Two-sided bounds on the three lowest Pᵉ levels of charges −3, −1, +6 with masses 1, 3, ∞

Particles 1, 2 and 3 have charges −3, −1, +6 and masses 1, 3, ∞, and move in continuous space. With ħ = 1,
H = p₁²/2 + p₂²/6 − 18/r₁ − 6/r₂ + 3/r₁₂,
where r₁ and r₂ are measured from particle 3.
The Pᵉ sector has L = 1 and even parity. It has no s orbitals, so its continuum starts at E∞ = −40.5, the 2p energy of the pair (1, 3). Enclose its lowest levels E₁ ≤ E₂ ≤ E₃, relative to the binding energies Bₖ = E∞ − Eₖ.

Bounds and the final ranges are rounded outwards (lower ends down, upper ends up). Gaps, shortfalls and percentages in the text come from the printed numbers, unless stated otherwise.

Dropping the repulsion. Removing the positive term 3/r₁₂ lowers every level and leaves the hydrogenic energies −162/n₁² − 54/n₂², of which those with both particles above 2p lie in the continuum. So E₁ ≥ −54.000 (2p2p), E₂ ≥ −46.500 (2p3p), E₃ ≥ −43.875 (2p4p) and E₄ ≥ −42.660 (2p5p). Particle 1's orbital is named first, and the two are coupled to L = 1. The radial functions begin 2p ∝ r₁ exp(−9r₁), 2p ∝ r₂ exp(−9r₂), 3p ∝ r₂(1 − 3r₂) exp(−6r₂), 4p ∝ r₂(1 − 4.5r₂ + 4.05r₂²) exp(−4.5r₂) and 5p ∝ r₂(1 − 5.4r₂ + 7.776r₂² − 3.11r₂³) exp(−3.6r₂).

Bazley's projection. Part of the repulsion can be put back: summed over the lowest j of these states, Cauchy–Schwarz gives 1/r₁₂ ≥ Σ |m⟩(D⁻¹)ₘₙ⟨n| with Dₘₙ = ⟨m|r₁₂|n⟩. For 2p2p, 2p3p, 2p4p and 2p5p,
D ≈ [0.401, −0.0762, −0.0295, −0.0172; −0.0762, 0.757, −0.193, −0.0764; −0.0295, −0.193, 1.31, −0.343; −0.0172, −0.0764, −0.343, 2.05],
3D⁻¹ ≈ [7.68, 0.876, 0.342, 0.154; 0.876, 4.26, 0.723, 0.287; 0.342, 0.723, 2.52, 0.452; 0.154, 0.287, 0.452, 1.55],
whose diagonal keeps 87%, 89%, 87% and 81% of their mean repulsions 8.86, 4.79, 2.89 and 1.92. Adding such a matrix, unrounded, to the j energies and diagonalizing gives the bounds below, for some of the j tried. States left out keep their energies, and are named in brackets where they set a bound.
j | up to | E₁ ≥ | E₂ ≥ | E₃ ≥ | E₄ ≥
1 | 2p2p | −46.520 | −46.500 (2p3p) | −43.875 (2p4p) | −42.660 (2p5p)
2 | 2p3p | −46.519 | −43.875 (2p4p) | −42.660 (2p5p) | −42.316
3 | 2p4p | −46.513 | −42.660 (2p5p) | −42.557 | −42.000 (2p6p)
4 | 2p5p | −46.510 | −42.557 | −42.000 (2p6p) | −41.603 (2p7p)
5 | 2p6p | −46.508 | −42.556 | −41.603 (2p7p) | −41.551
6 | 2p7p | −46.507 | −42.556 | −41.551 | −41.344 (2p8p)
7 | 2p8p | −46.507 | −42.556 | −41.551 | −41.167 (2p9p)
8 | 2p9p | −46.506 | −42.556 | −41.551 | −41.140
13 | 2p14p | −46.505 | −42.556 | −41.551 | −41.140

Temple and Lehmann. Take the bound on E₄ as ρ = −41.14. No level lies between E₃ and ρ, so (H − E₃)(H + 41.14) ≥ 0. Any ψ with ⟨H⟩ < −41.14 and variance σ² then gives E₃ ≥ ⟨H⟩ − σ²/(−41.14 − ⟨H⟩). Temple's bound uses the third Rayleigh–Ritz function, and Lehmann's the function that maximizes the right-hand side, among
ψ = AP(Ω) exp(−9r₁ − 3.8r₂) + AP(Ω − 1) exp(−10r₁ − 10r₂),
where wⱼ = xⱼ + iyⱼ, A = w₁z₂ − z₁w₂, and each P(n) is any polynomial of degree n in r₁, r₂, r₁₂ (absent for n < 0). For φ = A exp(−9r₁ − 3.8r₂), with θᵢ the angle at particle i,
Hφ/φ ≈ −42.907 − 3.47/r₂ + 3/r₁₂,
[H, r₁₂]φ/φ ≈ −8/(3r₁₂) + 9 cos θ₁ + 1.27 cos θ₂,
so a factor 1 + 1.125r₁₂ cancels φ's pole at r₁₂ = 0. The table gives the Ritz upper bound, that function's variance, the two lower bounds, and the gap from Lehmann to Ritz.
Ω | terms | Ritz | σ² | Temple | Lehmann | gap/B₃ | seconds
1 | 5 | −36.3 | 140 | – | – | – | 0.01
2 | 14 | −41.27 | 2.62 | −62 | −42.6 | 1.3 | 0.02
3 | 30 | −41.47 | 0.457 | −42.9 | −41.63 | 0.16 | 0.03
4 | 55 | −41.5033 | 0.0663 | −41.69 | −41.5117 | 0.0083 | 0.08
5 | 91 | −41.50631 | 0.00709 | −41.526 | −41.50697 | 6.6e-4 | 0.3
6 | 140 | −41.506551 | 5.52e-4 | −41.5081 | −41.506623 | 7.1e-5 | 0.7
7 | 204 | −41.506565 | 3.67e-5 | −41.50667 | −41.506578 | 1.3e-5 | 2
8 | 285 | −41.5065663 | 3.63e-6 | −41.5065763 | −41.5065701 | 3.8e-6 | 4
Up to Ω = 1 the Ritz value exceeds −41.14, so no lower bound is given. Interval arithmetic certifies −41.5065701 ≤ E₃ ≤ −41.5065663, and the upper bound gives the scale B₃ ≈ 1.007.

A certificate of 10 terms:
ψ = (r₂ − 4.1r₂² − 0.27r₂r₁₂ + 2.8r₂³ + 0.22r₂²r₁₂) A exp(−9r₁ − 3.8r₂) + (1.2 + 0.76r₁ + 1.1r₁₂ + 2.1r₁² + 1.8r₁r₁₂) A exp(−10r₁ − 10r₂)
has ⟨H⟩ ≈ −41.426 and σ² ≈ 0.1267. Subtracting 0.1267/0.286 gives E₃ ≥ −41.87, which is 0.36 B₃ short of the upper bound. Refitting without each term in turn, with unrounded coefficients, multiplies the shortfall by 2.5, 2.7, 2.2, 2.9, 2.0, 2.3, 1.5, 2.2, 1.4, 1.3. With so few terms the bound is still weaker than Bazley's −41.551.

Where the slack in E₃ is. By quadrature, each range of the larger distance holds these shares of the Ritz function's probability and variance:
max(r₁, r₂) | probability at Ω = 5 | σ² at Ω = 2 | σ² at Ω = 5
below 0.1 | < 0.1% | 9.1% | 22.7%
0.1 to 0.5 | 2.4% | 67.4% | 56.7%
0.5 to 2 | 34.6% | 20.3% | 11.5%
2 to 5 | 63.0% | 3.2% | 9.0%
above 5 | < 0.1% | < 0.1% | 0.1%

Level 2. The lower bound on E₃, rounded down, now serves as ρ = −41.507, with
ψ = AP(Ω) exp(−9r₁ − 5.1r₂) + AP(Ω − 1) exp(−10r₁ − 10r₂). Its first term has Hφ/φ ≈ −44.835 − 2.6/r₂ + 3/r₁₂.
Ω | terms | Ritz | σ² | Temple | Lehmann | gap/B₂ | seconds
1 | 5 | −42.162 | 5.00 | −49.8 | −45.4 | 1.7 | 0.02
2 | 14 | −42.403 | 0.825 | −43.33 | −42.77 | 0.19 | 0.04
3 | 30 | −42.4262 | 0.0395 | −42.470 | −42.4361 | 0.0051 | 0.07
4 | 55 | −42.427199 | 0.00286 | −42.4304 | −42.42803 | 4.3e-4 | 0.2
5 | 91 | −42.427238 | 1.46e-4 | −42.42740 | −42.427314 | 3.9e-5 | 0.4
6 | 140 | −42.4272399 | 3.15e-5 | −42.427275 | −42.427261 | 1.1e-5 | 1
7 | 204 | −42.4272399 | 9.61e-6 | −42.427251 | −42.4272467 | 3.5e-6 | 2
8 | 285 | −42.42723998 | 3.92e-6 | −42.4272443 | −42.4272426 | 1.4e-6 | 5
At Ω = 2, by the unrounded values, Lehmann gives up about 0.010 in ⟨H⟩ to cut σ² from 0.825 to 0.326. So −42.4272426 ≤ E₂ ≤ −42.42723998, and the upper bound gives the scale B₂ ≈ 1.927.

A certificate of 9 terms:
ψ = (1 − 3r₂ + 3.7r₂² − 0.25r₂r₁₂ − 4.2r₂³ + 0.014r₁r₂²) A exp(−9r₁ − 5.1r₂) + (0.9r₁₂ − 1.8r₁r₂ + 2.9r₁r₁₂) A exp(−10r₁ − 10r₂)
has ⟨H⟩ ≈ −42.4196 and σ² ≈ 0.0954. Subtracting 0.0954/0.9126 gives E₂ ≥ −42.525, which is 0.051 B₂ short of the upper bound. Refitted without each term in turn, the shortfall grows by factors of 11, 7.1, 3.1, 3.6, 6.4, 1.0, 3.3, 1.4, 2.7.

What mattered for E₂. With the space at Ω = 5 restricted in one way at a time, the unrounded bounds lie this far from the unrounded Ritz value at Ω = 8, in units of B₂:
restriction | terms | Ritz above | Lehmann below
full space | 91 | 6.2e-7 | 3.8e-5
without exp(−10r₁ − 10r₂) | 56 | 5.2e-5 | 0.0035
no r₁₂ in P | 36 | 0.0073 | 0.080
even powers of r₁₂ in P | 56 | 3.0e-4 | 0.031
P linear in r₁₂ | 61 | 4.8e-5 | 0.0057
P quadratic in r₁₂ | 77 | 1.5e-6 | 2.4e-4
exact cusps for each exponential | 59 | 1.5e-5 | 5.8e-4

Level 1. The lower bound on E₂, rounded down, now serves as ρ = −42.43, with
ψ = AP(Ω) exp(−9r₁ − 6.3r₂) + AP(Ω − 1) exp(−8.1r₁ − 9r₂) + AP(Ω − 1) exp(−15r₁ − 15r₂). Its first term has Hφ/φ ≈ −47.115 − 1.8/r₂ + 3/r₁₂.
Ω | terms | Ritz | σ² | Temple | Lehmann | gap/B₁ | seconds
0 | 1 | −45.5 | 10.9 | −49.1 | −49.1 | 0.67 | 0.02
1 | 6 | −45.83 | 1.98 | −46.42 | −46.26 | 0.080 | 0.03
2 | 18 | −45.854 | 0.124 | −45.891 | −45.882 | 0.0052 | 0.07
3 | 40 | −45.8553 | 0.00895 | −45.8580 | −45.8573 | 3.7e-4 | 0.2
4 | 75 | −45.85540 | 5.50e-4 | −45.85557 | −45.85553 | 2.4e-5 | 0.4
5 | 126 | −45.855407 | 5.40e-5 | −45.855423 | −45.855419 | 2.2e-6 | 0.9
6 | 196 | −45.85540729 | 6.66e-6 | −45.8554093 | −45.8554087 | 2.6e-7 | 2
So −45.8554087 ≤ E₁ ≤ −45.85540729, and the upper bound gives the scale B₁ ≈ 5.355.

A certificate of 8 terms:
ψ = (r₂) A exp(−9r₁ − 6.3r₂) + (1.6 − 1.3r₁ + 1.4r₁₂ − 1.6r₁r₂ + 0.86r₁² + 0.54r₂r₁₂ − 0.5r₁₂²) A exp(−8.1r₁ − 9r₂)
has ⟨H⟩ ≈ −45.8527 and σ² ≈ 0.163. Subtracting 0.163/3.4227 gives E₁ ≥ −45.901, which is 0.0085 B₁ short of the upper bound. Refitted without each term in turn, the shortfall grows by factors of 13, 47, 5.5, 9.1, 2.1, 2.3, 1.1, 1.7.

Lehmann's bound on E₁ at Ω = 5, with other proved values of ρ, each rounded down, and its shortfall from the upper bound −45.85540729:
level that ρ bounds, and how | ρ | E₁ ≥ | shortfall/B₁
E₂, Bazley, j = 2 | −43.88 | −45.855427 | 3.7e-6
E₂, Bazley, j = 13 | −42.56 | −45.855419 | 2.2e-6
E₂, as above | −42.43 | −45.855419 | 2.2e-6
Lehmann's method can also skip a level. Bazley gives E₃ ≥ −41.56, and if (H − E)(H + 41.56) is negative on a two-dimensional space, then two levels lie in between, so E₁ > E. At Ω = 5 that gives E₁ ≥ −45.855416, and cuts the shortfall from 2.2e-6 to 1.6e-6 B₁.

Bazley's slack. At j = 13, with an eigenvector of about 0.979 2p2p − 0.20 2p3p − 0.039 2p4p − 0.019 2p5p + …, the bound E₁ ≥ −46.505 falls short of the best upper bound by 0.12 B₁. By the unrounded bounds, adding the single state 3p3p recovers 0.21% of the shortfall, 3d3d 8.0%, 3p4p 0.040%, 3d4d 0.88%, 4p3p 0.034% and 4d3d 1.0%. These gains needn't add, and these states together recover 13%.

What follows. Far out, particle 2 feels −3/r and has reduced mass 3, so B = 13.5/ν² defines an effective quantum number ν. The last 3 columns show how far each lower bound falls short of the best upper one, divided by that level's scale.
k | Bₖ | ν | no repulsion | Bazley | Lehmann
1 | 5.35540729 to 5.35540870 | 1.587 to 1.588 | 1.5 | 0.12 | 2.6e-7
2 | 1.92723998 to 1.92724260 | 2.646 to 2.647 | 2.1 | 0.067 | 1.4e-6
3 | 1.0065663 to 1.0065701 | 3.662 to 3.663 | 2.4 | 0.044 | 3.8e-6